Confining the equilibrium size of ²Σ⁺ in three electrons on charges 1, 1, 1 and 1/3 (line)

Three electrons move in the continuum around fixed point charges: X(1), X(2), X(3) and X(4) lie on a line in that order, with spacing R. In atomic units Ĥ = h₁ + h₂ + h₃ + 1/r₁₂ + 1/r₁₃ + 1/r₂₃ + C/R, with h = −∇²/2 − 1/r_X(1) − 1/r_X(2) − 1/r_X(3) − (1/3)/r_X(4). Here C/R is the centres' exact repulsion, so C is (1/3)/1 + 2·1/1 + (1/3)/2 + 1/2 + (1/3)/3 ≈ 3.111. The point group is C∞v, of whose rotations about the z axis only multiples of 45° are used to sort the states. E(R) is the lowest level in ²Σ⁺ (totally symmetric). Where is its minimum, with the shape held fixed?

Bounds are rounded outwards (lower ones down, upper ones up), C is rounded down in the bound for small R, and each chord's constant term comes from its rounded slope. Gaps and percentages come from the printed numbers, and the gaps are rounded up.

At each size, h is replaced by certified lower bounds on its levels, and 1/r₁₂ by the smaller (Q r₁₂ Q)⁻¹ on a set Q of orbital pairs. That is Bazley's lower bound on E, and it also gives a ρ below the next level. A normalized ψ of K correlated Gaussians gives the upper bound λ, with residual r = (Ĥ − λ)ψ. For a shift c that makes Ĥ + c positive, (Ĥ − E)(Ĥ − ρ)/(Ĥ + c) ≥ 0. This weighted form of Temple's inequality puts E within the gap μ(ρ + c)/(ρ − λ) of λ, for a certified μ ≥ ⟨r|(Ĥ + c)⁻¹|r⟩, rounded up far enough to cover the rounding of λ. An uncertified scan with a small basis locates the well and guides the choice of sizes. At R = 1.78, where ρ = −1.450 and c = 6.453:

K | λ | weighted gap
16 | −1.630 | 0.0449·5.003/0.180 ≤ 1.248
32 | −1.647 | 0.0207·5.003/0.197 ≤ 0.526
64 | −1.655 | 0.00756·5.003/0.205 ≤ 0.185
128 | −1.6581 | 0.00216·5.003/0.2081 ≤ 0.0520
256 | −1.6589 | 0.000563·5.003/0.2089 ≤ 0.0135

The well's lowest upper bound is U = −1.6589, at R = 1.78. Other sizes, each with its own c, can do with fewer Gaussians where they lie well above that:

R | Bazley | ρ | K | λ | weighted gap | best lower bound L | seconds
0.45 | 0.6554 | 0.702 | 16 | 0.773 | no bound | 0.6554 | 19
1 | −1.4466 | −1.213 | 256 | −1.3913 | 0.000607·6.576/0.1783 ≤ 0.0224 | −1.4137 | 190
1.45 | −1.6747 | −1.401 | 256 | −1.6322 | 0.000570·5.554/0.2312 ≤ 0.0137 | −1.6459 | 180
1.78 | −1.6877 | −1.450 | 256 | −1.6589 | 0.000563·5.003/0.2089 ≤ 0.0135 | −1.6724 | 190
2.25 | −1.6640 | −1.510 | 256 | −1.6356 | 0.000602·3.908/0.1256 ≤ 0.0188 | −1.6544 | 180
2.8 | −1.6111 | −1.520 | 256 | −1.5891 | 0.000566·3.749/0.0691 ≤ 0.0308 | −1.6111 | 170
4.2 | −1.5275 | −1.512 | 32 | −1.509 | no bound | −1.5275 | 20
7 | −1.5036 | −1.504 | 16 | −1.4956 | no bound | −1.5036 | 20
12 | −1.5051 | −1.506 | 16 | −1.4955 | no bound | −1.5051 | 33

Scaling lengths by R turns R²Ĥ into a kinetic energy plus R times a fixed potential, so R²E is concave and lies above its chords. Between sizes a and b, R²(E − U) is therefore at least its own chord less |U|(R − a)(b − R). Give each size with L > U the reach w = R√((L − U)/|U|), rounded down. By Cauchy–Schwarz, E stays above U between two sizes whose reaches add up to more than the step between them:

R | L − U | w | w + next w, against the step
0.45 | 2.3143 | 0.531 | 0.915 > 0.55
1 | 0.2452 | 0.384 | 0.512 > 0.45
1.45 | 0.0130 | 0.128 | —
1.78 | −0.0135 | no reach | —
2.25 | 0.0045 | 0.117 | 0.592 > 0.55
2.8 | 0.0478 | 0.475 | 1.655 > 1.4
4.2 | 0.1314 | 1.18 | 3.32 > 2.8
7 | 0.1553 | 2.14 | 5.79 > 5
12 | 0.1538 | 3.65 | —

For small R, uniting the centres and dropping the electrons' repulsion (1s² 2s, charge 10/3) gives E ≥ −12.5 + 3.1111/R, which is at least 3.05 up to R = 0.2. Its reach there is 0.336, and 0.867 > 0.25 joins it to R = 0.45. Over R ≤ 12, then, E is lowest between R = 1.45 and 2.25 (±22%), which proves a local minimum. The chords there, rounded down to R²E ≥ 4.6170 − 5.5707R and 6.3528 − 6.5459R, keep E above −1.681 and −1.687, so that minimum is in [−1.687, −1.6589]. Reaching R = 7 from there costs at least 0.1553. The minimum is between 0.1589 and 0.187 below separated centres with one 1s electron on a charge 1, one 1s electron on another charge 1 and one 1s electron on another charge 1 (−1/2 − 1/2 − 1/2 = −1.5), a depth known to ±8.1%. Other ways of breaking up, or of changing shape, may lie lower. Bazley's bounds alone first exceed U at R = 1 and 2.8, going outwards.